Which types of cubic operator raise the lower bound

Example 1: carbon disulfide with its C–S3 bond stretched to 3.90 Å, in 6-31G

Carbon disulfide (CS₂, SMILES S=C=S, with its heavy atoms numbered from the left), with its C–S3 bond stretched from 1.55 to 3.90 Å. Its nuclei are fixed at these points, in Å:
S1 0 0 2.54
C 0 0 0.989
S3 0 0 −2.911
We keep 16 electrons in 24 localized RHF/6-31G orbitals, and freeze 22 core electrons. Filled in Hartree–Fock: 1 = s(S1), 2 = σ(S1–C), 3 = πx(S1–C), 4 = πy(S1–C), 5 = sp(C), 6 = s(S3), 7 = px(S3), 8 = py(S3). Empty: 9 = σ*(S1–C), 10 = πx*(S1–C), 11 = πy*(S1–C), 12 = pz(S3). Outer (empty, and beyond the valence shells): 13–16 = s, px, py, pz on S1; 17–20 = s, px, py, pz on C; 21–24 = s, px, py, pz on S3.

H is the Hamiltonian in these orbitals, defined by its integrals rounded to doubles, and E₀ is its lowest singlet energy, in this finite basis and not the continuum. Energies are in millihartree, measured from the Hartree–Fock energy, rounded to −832.63510 hartree. Hartree–Fock means the solution that our iterations reach, which need not be the lowest. Bounds are proved, rounding errors included, and other numbers are only computed. The bounds are rounded outwards, and the windows between them come from the printed numbers, as do percentages. A solve can stop short of its optimum, usually by under 0.1 millihartree, so two solves of the same program can differ slightly.

A lower bound L comes from a semidefinite program that writes H − L as a sum of squares, plus terms that vanish at this electron number and spin. The P, Q and G conditions supply the squares O†O in which O is a sum of terms a_p a_q (P), of terms a†_p a†_q (Q), or of terms a†_p a_q and a constant (G). The T2′ condition supplies (C + u)†(C + u) + (C + v)(C + v)†, whose three-body parts cancel. Here C is a sum of cubic terms a†_p a_q a_r, and u and v are sums of single annihilators. We use the doublet part of T2′, in which C has spin ½ and is a sum of terms E_pq a_r, where E_pq = a†_p↑ a_q↑ + a†_p↓ a_q↓. The dual program minimizes the energy over one- and two-electron density matrices that give the vanishing terms a zero mean and no allowed square a negative one. No real state need have these relaxed density matrices. A square's mean is a quadratic form in its coefficients, so each condition says that this form's matrix has no negative eigenvalue. To write it, we normal-order the terms with respect to Hartree–Fock, and count distinct products of spin-orbital operators as orthonormal.

An upper bound comes from a trial state, for which we try two or more choices of orbitals and starting point, suggested by a rough solve with T2′, and keep the most promising. Apart from the bound, we compute the state's second-order perturbation correction, from a random sample of its terms if there are too many to sum.

A selected-CI trial state of about 2 million determinants in localized orbitals gives E₀ ≤ −214.2, and second-order perturbation theory would lower its energy by 0.15. P, Q and G give E₀ ≥ −284.8, so the window between the bounds is 70.6 wide.

The whole T2′ matrix has rows for 24³ = 13824 index triples pqr. It gives E₀ ≥ −221.0, a window of 6.8. We now build it up by type, with u and v ranging over all orbitals. We sort the orbitals into classes: f = 1–8 (filled); e = 9–12 (empty valence); o = 13–24 (outer). A pattern such as o†fo stands for the terms a†_p a_q a_r with p in o, one of q and r in f and the other in o, and ∗ is any orbital. Each round tries adding each of several patterns, and keeps the one that gains most per new triple. We stop after 11 rounds, or sooner if we have 94% of the whole matrix's gain or fewer than three candidates.

Before trying a change, we find the lowest and the fifth-lowest eigenvalue of the enlarged T2′ matrix at the present relaxed density matrices, in thousandths. A negative eigenvalue is a violation, and any above −0.05 is shown as 0.

We consider the patterns with at most one ∗. A round's candidates are those that hold under 45% of all triples and would add something, counting as one any that would add the same triples. If that makes 20 or more, we cut them down to those that would add at least 10% to our triples, or at least 2% of all triples. If there are more than twelve candidates, we make a quick estimate of the lowest eigenvalue with each, and try the seven with the lowest ratio of that to (new triples)^0.6, and four others at random.

Round 1. We try 11 of the 33 candidates.
pattern | new triples | lowest eigenvalue | fifth
f†ff | 512 | −10.9 | −1.9
f†fe | 512 | −17.2 | −13.1
f†f∗ | 2560 | −28.9 | −21.0
f†ee | 128 | −10.1 | 0
f†e∗ | 1408 | −28.4 | −14.1
e†ff | 256 | −5.3 | 0
e†fe | 256 | −8.9 | −3.2
e†fo | 768 | −2.0 | −1.6
e†e∗ | 704 | −10.9 | −4.4
o†f∗ | 3840 | −2.9 | −2.5
∗†ee | 384 | −12.8 | 0
Gains (here and below, from the unrounded bounds), largest first: f†f∗ 10.6, f†e∗ 8.6, o†f∗ 3.8, f†fe 3.0, ∗†ee 1.7, e†e∗ 1.3, f†ee 1.2, e†fe 0.75, f†ff 0.58, e†ff 0.45, e†fo 0.02.
We add f†ee, which makes 128 triples and gives E₀ ≥ −283.6, a window of 69.4.

Round 2, with f†ee. We try 11 of the 32 candidates.
pattern | new triples | lowest eigenvalue | fifth
f†ff | 512 | −25.1 | −4.0
f†fe | 512 | −20.0 | −12.9
f†f∗ | 2560 | −37.7 | −24.0
e†fe | 256 | −22.9 | −5.9
e†ee | 64 | −3.3 | 0
e†e∗ | 704 | −23.8 | −6.2
e†oo | 576 | −0.5 | 0
o†fe | 768 | −1.5 | −0.3
o†oo | 1728 | −0.6 | 0
∗†ff | 1536 | −28.8 | −8.3
∗†fe | 1536 | −29.2 | −21.0
Gains, largest first: f†f∗ 13.5, ∗†ff 11.5, ∗†fe 9.3, e†e∗ 4.9, f†fe 4.1, e†fe 3.8, f†ff 3.6, e†ee 0.48, o†fe 0.29, o†oo 0.11, e†oo 0.09.
We add e†fe, which makes 384 triples and gives E₀ ≥ −279.9, a window of 65.7.

Round 3, with f†ee and e†fe. We try 11 of the 31 candidates.
pattern | new triples | lowest eigenvalue | fifth
f†ff | 512 | −20.2 | −16.0
f†fe | 512 | −18.9 | −12.3
f†f∗ | 2560 | −35.1 | −23.2
f†eo | 768 | −7.9 | −0.7
f†e∗ | 1280 | −25.4 | −12.8
e†ff | 256 | −7.1 | −1.1
e†ee | 64 | −5.6 | −0.8
o†f∗ | 3840 | −9.5 | −4.2
o†eo | 1152 | −1.3 | −0.8
∗†ff | 1536 | −23.2 | −16.5
∗†fe | 1280 | −19.9 | −12.6
Gains, largest first: ∗†ff 15.5, f†f∗ 14.2, o†f∗ 12.0, f†e∗ 8.8, ∗†fe 5.6, f†ff 4.7, f†fe 4.3, f†eo 3.4, e†ff 0.84, e†ee 0.54, o†eo 0.42.
We add ∗†ff, which makes 1920 triples and gives E₀ ≥ −264.4, a window of 50.2.

Round 4, with f†ee, e†fe and ∗†ff. We try 11 of the 25 candidates.
pattern | new triples | lowest eigenvalue | fifth
f†fe | 512 | −21.8 | −13.5
f†f∗ | 2048 | −22.7 | −14.3
f†e∗ | 1280 | −23.3 | −14.3
e†e∗ | 448 | −5.1 | −1.7
e†oo | 576 | −1.1 | −0.7
o†fe | 768 | −8.2 | −2.7
o†eo | 1152 | −4.7 | −1.5
∗†fe | 1280 | −22.5 | −14.0
∗†fo | 4608 | −9.3 | −4.9
∗†ee | 256 | −4.6 | −1.9
∗†oo | 3456 | −4.8 | −3.3
Gains, largest first: ∗†fe 17.4, ∗†fo 14.6, f†f∗ 12.0, f†e∗ 11.6, o†fe 8.6, f†fe 8.0, ∗†oo 7.3, o†eo 2.7, e†e∗ 2.4, ∗†ee 1.8, e†oo 0.87.
We add f†fe, which makes 2432 triples and gives E₀ ≥ −256.4, a window of 42.2.

Round 5, with f†ee, e†fe, ∗†ff and f†fe. We try 11 of the 20 candidates.
pattern | new triples | lowest eigenvalue | fifth
f†fo | 1536 | −2.8 | −1.6
f†eo | 768 | −5.5 | −2.2
f†o∗ | 3456 | −10.2 | −5.7
e†fo | 768 | −4.4 | −1.8
e†eo | 384 | −1.4 | −0.5
e†oo | 576 | −1.2 | −0.4
o†fe | 768 | −8.9 | −2.6
o†f∗ | 3072 | −9.1 | −4.6
o†e∗ | 2112 | −10.0 | −4.5
o†oo | 1728 | −2.8 | −1.3
∗†ee | 256 | −3.0 | −1.8
Gains, largest first: o†f∗ 19.1, o†e∗ 16.2, f†o∗ 12.2, o†fe 9.3, f†fo 4.1, f†eo 3.7, e†fo 3.7, o†oo 3.7, ∗†ee 2.0, e†eo 1.4, e†oo 0.92.
We add o†fe, which makes 3200 triples and gives E₀ ≥ −247.1, a window of 32.9.

Round 6, with f†ee, e†fe, ∗†ff, f†fe and o†fe. We try 11 of the 17 candidates.
pattern | new triples | lowest eigenvalue | fifth
f†eo | 768 | −4.4 | −1.1
f†o∗ | 3456 | −9.0 | −4.3
e†fo | 768 | −3.6 | −1.4
e†e∗ | 448 | −3.4 | −1.6
e†oo | 576 | −1.0 | −0.2
e†o∗ | 1728 | −3.9 | −1.7
o†fo | 2304 | −6.1 | −3.5
o†eo | 1152 | −4.3 | −2.7
o†e∗ | 1344 | −4.8 | −2.9
∗†eo | 2304 | −5.8 | −3.5
∗†oo | 3456 | −3.4 | −2.8
Gains, largest first: f†o∗ 11.2, o†fo 9.8, ∗†eo 8.3, o†e∗ 6.9, ∗†oo 6.2, e†o∗ 5.4, o†eo 4.1, e†fo 3.7, f†eo 3.1, e†e∗ 2.4, e†oo 0.50.
We add e†e∗, which makes 3648 triples and gives E₀ ≥ −244.6, a window of 30.4.

Round 7, with f†ee, e†fe, ∗†ff, f†fe, o†fe and e†e∗. We try 11 of the 16 candidates.
pattern | new triples | lowest eigenvalue | fifth
f†fo | 1536 | −1.9 | −1.4
f†eo | 768 | −4.2 | −1.4
f†oo | 1152 | −2.8 | −1.6
f†o∗ | 3456 | −8.4 | −4.5
e†fo | 768 | −3.3 | −1.1
o†fo | 2304 | −5.5 | −3.3
o†ee | 192 | −4.0 | −1.7
o†eo | 1152 | −5.1 | −2.0
o†e∗ | 1344 | −5.3 | −3.0
o†o∗ | 5184 | −6.0 | −5.6
∗†eo | 1920 | −5.3 | −2.6
Gains, largest first: o†o∗ 14.6, f†o∗ 11.5, o†fo 9.5, o†e∗ 6.9, ∗†eo 6.8, f†fo 4.5, o†eo 3.9, e†fo 3.6, f†eo 3.2, o†ee 3.0, f†oo 2.5.
We add o†ee, which makes 3840 triples and gives E₀ ≥ −241.6, a window of 27.4.

Round 8, with f†ee, e†fe, ∗†ff, f†fe, o†fe, e†e∗ and o†ee. We try 11 of the 14 candidates.
pattern | new triples | lowest eigenvalue | fifth
f†fo | 1536 | −2.1 | −1.4
f†eo | 768 | −4.0 | −0.9
f†o∗ | 3456 | −8.1 | −4.3
e†fo | 768 | −3.2 | −1.1
e†oo | 576 | −0.3 | −0.1
e†o∗ | 1344 | −3.3 | −1.1
o†fo | 2304 | −5.5 | −3.5
o†eo | 1152 | −4.9 | −2.2
o†o∗ | 5184 | −6.1 | −5.3
∗†fo | 4608 | −7.3 | −4.1
∗†eo | 1920 | −5.1 | −2.7
Gains, largest first: ∗†fo 14.9, o†o∗ 13.0, f†o∗ 11.5, o†fo 9.6, ∗†eo 7.0, f†fo 4.2, e†o∗ 3.9, o†eo 3.9, e†fo 3.6, f†eo 3.3, e†oo 0.36.
We add e†fo, which makes 4608 triples and gives E₀ ≥ −238.0, a window of 23.8.

Round 9, with f†ee, e†fe, ∗†ff, f†fe, o†fe, e†e∗, o†ee and e†fo.
pattern | new triples | lowest eigenvalue | fifth
f†fo | 1536 | −2.3 | −1.5
f†eo | 768 | −1.6 | −0.8
f†oo | 1152 | −2.5 | −1.8
f†o∗ | 3456 | −5.1 | −3.3
e†oo | 576 | −0.3 | −0.1
o†fo | 2304 | −5.0 | −3.5
o†eo | 1152 | −4.3 | −2.1
o†oo | 1728 | −2.2 | −1.3
o†o∗ | 5184 | −5.2 | −4.6
∗†fo | 3840 | −5.2 | −3.7
∗†eo | 1920 | −4.5 | −2.2
∗†oo | 3456 | −2.9 | −2.1
Gains, largest first: o†o∗ 11.6, ∗†fo 11.3, f†o∗ 10.0, o†fo 9.0, ∗†eo 5.3, ∗†oo 4.9, f†fo 4.2, o†eo 3.3, f†oo 2.9, f†eo 2.2, o†oo 1.6, e†oo 0.33.
We add o†fo, which makes 6912 triples and gives E₀ ≥ −229.0, a window of 14.8.

Round 10, with f†ee, e†fe, ∗†ff, f†fe, o†fe, e†e∗, o†ee, e†fo and o†fo.
pattern | new triples | lowest eigenvalue | fifth
f†fo | 1536 | −1.2 | −0.6
f†eo | 768 | −1.6 | −0.7
f†oo | 1152 | −0.7 | −0.4
f†o∗ | 3456 | −3.5 | −1.2
e†oo | 576 | −0.2 | −0.1
o†eo | 1152 | −1.3 | −0.7
o†oo | 1728 | −1.1 | −0.5
o†o∗ | 2880 | −1.7 | −1.0
∗†eo | 1920 | −1.8 | −1.1
∗†oo | 3456 | −1.3 | −0.7
Gains, largest first: f†o∗ 5.7, ∗†eo 4.2, o†o∗ 2.7, f†eo 2.4, ∗†oo 2.4, f†fo 2.3, o†eo 1.9, f†oo 1.2, o†oo 0.95, e†oo 0.33.
We add f†eo, which makes 7680 triples and gives E₀ ≥ −226.5, a window of 12.3.

Round 11, with f†ee, e†fe, ∗†ff, f†fe, o†fe, e†e∗, o†ee, e†fo, o†fo and f†eo.
pattern | new triples | lowest eigenvalue | fifth
f†fo | 1536 | −1.1 | −0.4
f†oo | 1152 | −0.9 | −0.5
f†o∗ | 2688 | −1.9 | −0.6
e†oo | 576 | −0.2 | 0
o†eo | 1152 | −1.3 | −0.7
o†oo | 1728 | −0.9 | −0.4
o†o∗ | 2880 | −1.5 | −0.8
∗†oo | 3456 | −1.2 | −0.6
Gains, largest first: f†o∗ 3.2, o†o∗ 2.4, ∗†oo 2.3, f†fo 1.9, o†eo 1.8, f†oo 1.3, o†oo 0.72, e†oo 0.29.
We add o†eo, which makes 8832 triples and gives E₀ ≥ −224.8, a window of 10.6.

So 64% of the triples gain 60.0 of the possible 63.8, or 94%.

Example 2: thioketene with its C2–S bond stretched to 4.00 Å, in 6-31G

The definitions and methods carry over from above, with every symbol now referring to this example.

Thioketene (C₂H₂S, SMILES C=C=S, with its heavy atoms numbered from the left), with its C2–S bond stretched from 1.56 to 4.00 Å. Its nuclei are fixed at these points, in Å:
C1 0 0 3.044
C2 0 0 1.751
S 0 0 −2.249
H4 0 −0.917 3.608
H5 0 0.917 3.608
We keep 16 electrons in 28 localized RHF/6-31G orbitals, and freeze 14 core electrons. Filled in Hartree–Fock: 1 = σ(C1–C2), 2 = πx(C1–C2), 3 = σ(C1–H4), 4 = σ(C1–H5), 5 = sp(C2), 6 = s(S), 7 = py(S), 8 = px(S). Empty: 9 = σ*(C1–C2), 10 = πx*(C1–C2), 11 = σ*(C1–H4), 12 = σ*(C1–H5), 13 = py(C2), 14 = pz(S). Outer (empty, and beyond the valence shells): 15–18 = s, px, py, pz on C1; 19–22 = s, px, py, pz on C2; 23–26 = s, px, py, pz on S; 27 = s on H4; 28 = s on H5.

Energies are in millihartree, measured from the Hartree–Fock energy, rounded to −474.13098 hartree.

A selected-CI trial state of about 500,000 determinants in localized orbitals gives E₀ ≤ −230.9, and second-order perturbation theory would lower its energy by 1.6. P, Q and G give E₀ ≥ −328.5, so the window between the bounds is 97.6 wide.

The whole T2′ matrix has rows for 28³ = 21952 index triples pqr. It gives E₀ ≥ −247.2, a window of 16.3. We now build it up by type, with u and v ranging over all orbitals. We sort the orbitals into classes: c = 8, 14 (most correlated, with an occupation in the trial state more than 0.3 from Hartree–Fock's); f = 1–7 (other filled); e = 9–13, 15–28 (other empty). A pattern such as e†ce stands for the terms a†_p a_q a_r with p in e, one of q and r in c and the other in e.

We consider the patterns with a class for every index.

Round 1. We try 11 of the 18 candidates.
pattern | new triples | lowest eigenvalue | fifth
c†fe | 532 | −8.9 | 0
c†ee | 722 | 0 | 0
f†cf | 196 | −4.2 | −0.6
f†ce | 532 | 0 | 0
f†ff | 343 | −7.7 | −2.5
f†fe | 1862 | −11.1 | −7.6
f†ee | 2527 | −16.7 | 0
e†cf | 532 | 0 | 0
e†ff | 931 | −8.7 | −1.7
e†fe | 5054 | −24.8 | −6.7
e†ee | 6859 | −11.0 | −3.5
Gains (here and below, from the unrounded bounds), largest first: e†fe 10.4, f†ee 7.4, e†ff 4.9, f†fe 3.4, e†ee 1.5, f†ff 0.27, c†fe 0.00, c†ee 0.00, f†cf 0.00, f†ce 0.00, e†cf 0.00.
We add e†ff, which makes 931 triples and gives E₀ ≥ −323.6, a window of 92.7.

Round 2, with e†ff. We try 11 of the 17 candidates.
pattern | new triples | lowest eigenvalue | fifth
c†cc | 8 | −1.2 | 0
c†cf | 56 | −10.7 | −0.7
c†ce | 152 | −5.2 | −0.2
c†fe | 532 | −7.1 | −1.1
f†cc | 28 | −0.6 | 0
f†ff | 343 | −16.8 | −5.2
f†fe | 1862 | −15.1 | −8.2
e†cf | 532 | −2.0 | −0.4
e†ce | 1444 | −3.6 | −0.6
e†fe | 5054 | −27.5 | −9.7
e†ee | 6859 | −20.7 | −7.0
Gains, largest first: e†fe 20.6, f†fe 9.5, e†ee 7.4, f†ff 6.0, e†cf 0.58, c†cf 0.29, e†ce 0.19, c†fe 0.16, c†ce 0.11, c†cc 0.03, f†cc 0.02.
We add f†ff, which makes 1274 triples and gives E₀ ≥ −317.7, a window of 86.8.

Round 3, with e†ff and f†ff. We try 11 of the 16 candidates.
pattern | new triples | lowest eigenvalue | fifth
c†cc | 8 | −1.4 | 0
c†cf | 56 | −7.3 | −1.2
c†ce | 152 | −7.0 | −0.4
c†ff | 98 | −1.0 | −0.2
f†cc | 28 | −2.3 | −0.4
f†cf | 196 | −4.4 | −2.4
f†fe | 1862 | −19.1 | −10.6
e†cf | 532 | −3.5 | −0.7
e†ce | 1444 | −4.3 | −1.0
e†fe | 5054 | −28.5 | −10.9
e†ee | 6859 | −18.5 | −5.3
Gains, largest first: e†fe 27.5, f†fe 12.5, e†ee 9.4, c†cf 1.5, e†cf 1.4, e†ce 0.68, f†cf 0.37, c†ce 0.30, c†ff 0.21, f†cc 0.09, c†cc 0.07.
We add c†cf, which makes 1330 triples and gives E₀ ≥ −316.2, a window of 85.3.

Round 4, with e†ff, f†ff and c†cf. We try 11 of the 15 candidates.
pattern | new triples | lowest eigenvalue | fifth
c†cc | 8 | −3.6 | −0.1
c†ce | 152 | −8.3 | −0.4
c†ff | 98 | −1.8 | −0.5
c†fe | 532 | −3.6 | −1.6
f†cc | 28 | −6.5 | −2.3
f†cf | 196 | −4.6 | −3.0
f†fe | 1862 | −20.0 | −11.8
f†ee | 2527 | −17.2 | −7.3
e†cc | 76 | −1.8 | −0.1
e†fe | 5054 | −29.2 | −11.2
e†ee | 6859 | −17.6 | −5.4
Gains, largest first: e†fe 26.3, f†fe 12.5, e†ee 10.3, f†ee 9.3, f†cf 0.57, c†ce 0.41, c†ff 0.27, c†fe 0.22, f†cc 0.12, e†cc 0.08, c†cc 0.07.
We add c†cc, which makes 1338 triples and gives E₀ ≥ −316.1, a window of 85.2.

Round 5, with e†ff, f†ff, c†cf and c†cc. We try 11 of the 14 candidates.
pattern | new triples | lowest eigenvalue | fifth
c†ce | 152 | −8.0 | −0.5
c†ff | 98 | −3.8 | −0.7
c†ee | 722 | −3.4 | −0.3
f†cc | 28 | −12.1 | −2.1
f†cf | 196 | −7.2 | −3.5
f†ce | 532 | −5.8 | −1.0
f†fe | 1862 | −19.7 | −11.9
f†ee | 2527 | −17.7 | −6.8
e†cc | 76 | −4.1 | −0.3
e†cf | 532 | −5.9 | −1.4
e†fe | 5054 | −29.2 | −10.8
Gains, largest first: e†fe 26.4, f†fe 12.6, f†ee 9.3, e†cf 2.3, c†ee 1.0, f†cf 0.67, c†ce 0.42, f†ce 0.39, c†ff 0.30, f†cc 0.14, e†cc 0.08.
We add f†fe, which makes 3200 triples and gives E₀ ≥ −303.5, a window of 72.6.

Round 6, with e†ff, f†ff, c†cf, c†cc and f†fe. We try 11 of the 13 candidates.
pattern | new triples | lowest eigenvalue | fifth
c†ce | 152 | −3.6 | −0.5
c†ff | 98 | −2.8 | −0.6
c†fe | 532 | −5.1 | −2.1
f†cc | 28 | −9.7 | −0.8
f†cf | 196 | −7.0 | −3.2
f†ee | 2527 | −17.8 | −4.4
e†cc | 76 | −1.3 | −0.2
e†cf | 532 | −4.2 | −1.6
e†ce | 1444 | −3.2 | −1.5
e†fe | 5054 | −19.2 | −7.3
e†ee | 6859 | −12.1 | −5.4
Gains, largest first: e†fe 25.6, e†ee 14.1, f†ee 11.2, e†cf 2.4, c†ce 0.86, f†cf 0.85, e†ce 0.84, c†fe 0.59, c†ff 0.36, e†cc 0.19, f†cc 0.10.
We add c†ce, which makes 3352 triples and gives E₀ ≥ −302.6, a window of 71.7.

Round 7, with e†ff, f†ff, c†cf, c†cc, f†fe and c†ce.
pattern | new triples | lowest eigenvalue | fifth
c†ff | 98 | −2.4 | −0.5
c†fe | 532 | −5.7 | −2.5
c†ee | 722 | −2.5 | −0.1
f†cc | 28 | −4.6 | −0.8
f†cf | 196 | −7.4 | −2.7
f†ce | 532 | −3.9 | −1.2
f†ee | 2527 | −18.0 | −3.5
e†cc | 76 | −1.4 | −0.2
e†cf | 532 | −5.8 | −1.4
e†ce | 1444 | −2.8 | −1.4
e†fe | 5054 | −17.7 | −7.6
e†ee | 6859 | −11.0 | −4.8
Gains, largest first: e†fe 26.0, e†ee 13.4, f†ee 11.4, e†cf 2.4, c†fe 1.2, e†ce 0.90, f†cf 0.89, c†ee 0.69, f†ce 0.56, c†ff 0.42, e†cc 0.23, f†cc 0.11.
We add e†fe, which makes 8406 triples and gives E₀ ≥ −276.6, a window of 45.7.

Round 8, with e†ff, f†ff, c†cf, c†cc, f†fe, c†ce and e†fe.
pattern | new triples | lowest eigenvalue | fifth
c†ff | 98 | −5.4 | −0.9
c†fe | 532 | −6.8 | −2.8
c†ee | 722 | −2.6 | −0.2
f†cc | 28 | −11.4 | −0.4
f†cf | 196 | −21.6 | −4.9
f†ce | 532 | −5.4 | −1.8
f†ee | 2527 | −9.3 | −2.8
e†cc | 76 | −1.5 | −0.2
e†cf | 532 | −5.0 | −1.8
e†ce | 1444 | −5.0 | −2.1
e†ee | 6859 | −4.9 | −2.7
Gains, largest first: f†ee 8.4, e†ee 7.5, e†cf 2.9, f†cf 2.1, e†ce 1.8, c†fe 1.6, f†ce 1.6, c†ee 1.1, c†ff 0.94, e†cc 0.15, f†cc 0.12.
We add f†cf, which makes 8602 triples and gives E₀ ≥ −274.5, a window of 43.6.

Round 9, with e†ff, f†ff, c†cf, c†cc, f†fe, c†ce, e†fe and f†cf.
pattern | new triples | lowest eigenvalue | fifth
c†ff | 98 | −4.8 | −1.0
c†fe | 532 | −1.6 | −0.7
c†ee | 722 | −2.7 | −0.4
f†cc | 28 | −2.8 | −0.3
f†ce | 532 | −5.1 | −3.1
f†ee | 2527 | −9.1 | −3.0
e†cc | 76 | −1.7 | −0.2
e†cf | 532 | −4.6 | −1.7
e†ce | 1444 | −3.2 | −2.1
e†ee | 6859 | −4.9 | −2.8
Gains, largest first: f†ee 8.8, e†ee 7.7, e†cf 3.1, e†ce 1.9, f†ce 1.7, c†ee 1.1, c†ff 0.90, c†fe 0.90, e†cc 0.31, f†cc 0.09.
We add c†ff, which makes 8700 triples and gives E₀ ≥ −273.6, a window of 42.7.

Round 10, with e†ff, f†ff, c†cf, c†cc, f†fe, c†ce, e†fe, f†cf and c†ff.
pattern | new triples | lowest eigenvalue | fifth
c†fe | 532 | −1.6 | −0.6
c†ee | 722 | −2.7 | −0.6
f†cc | 28 | −1.5 | −0.1
f†ce | 532 | −4.1 | −0.3
f†ee | 2527 | −8.9 | −3.0
e†cc | 76 | −1.7 | −0.1
e†cf | 532 | −4.8 | −2.2
e†ce | 1444 | −2.6 | −1.8
e†ee | 6859 | −4.8 | −2.8
Gains, largest first: f†ee 8.8, e†ee 8.1, e†cf 3.4, e†ce 1.8, c†ee 1.1, f†ce 1.1, c†fe 0.98, e†cc 0.51, f†cc 0.08.
We add e†cc, which makes 8776 triples and gives E₀ ≥ −273.1, a window of 42.2.

Round 11, with e†ff, f†ff, c†cf, c†cc, f†fe, c†ce, e†fe, f†cf, c†ff and e†cc.
pattern | new triples | lowest eigenvalue | fifth
c†fe | 532 | −1.6 | −0.5
c†ee | 722 | −3.1 | −0.7
f†cc | 28 | −1.8 | −0.1
f†ce | 532 | −3.9 | −0.3
f†ee | 2527 | −8.9 | −3.0
e†cf | 532 | −6.8 | −2.3
e†ce | 1444 | −2.9 | −1.9
e†ee | 6859 | −4.8 | −2.8
Gains, largest first: f†ee 8.7, e†ee 8.7, e†cf 8.2, e†ce 1.6, c†ee 1.3, f†ce 1.0, c†fe 0.92, f†cc 0.09.
We add e†cf, which makes 9308 triples and gives E₀ ≥ −264.9, a window of 34.0.

So 42% of the triples gain 63.6 of the possible 81.3, or 78%.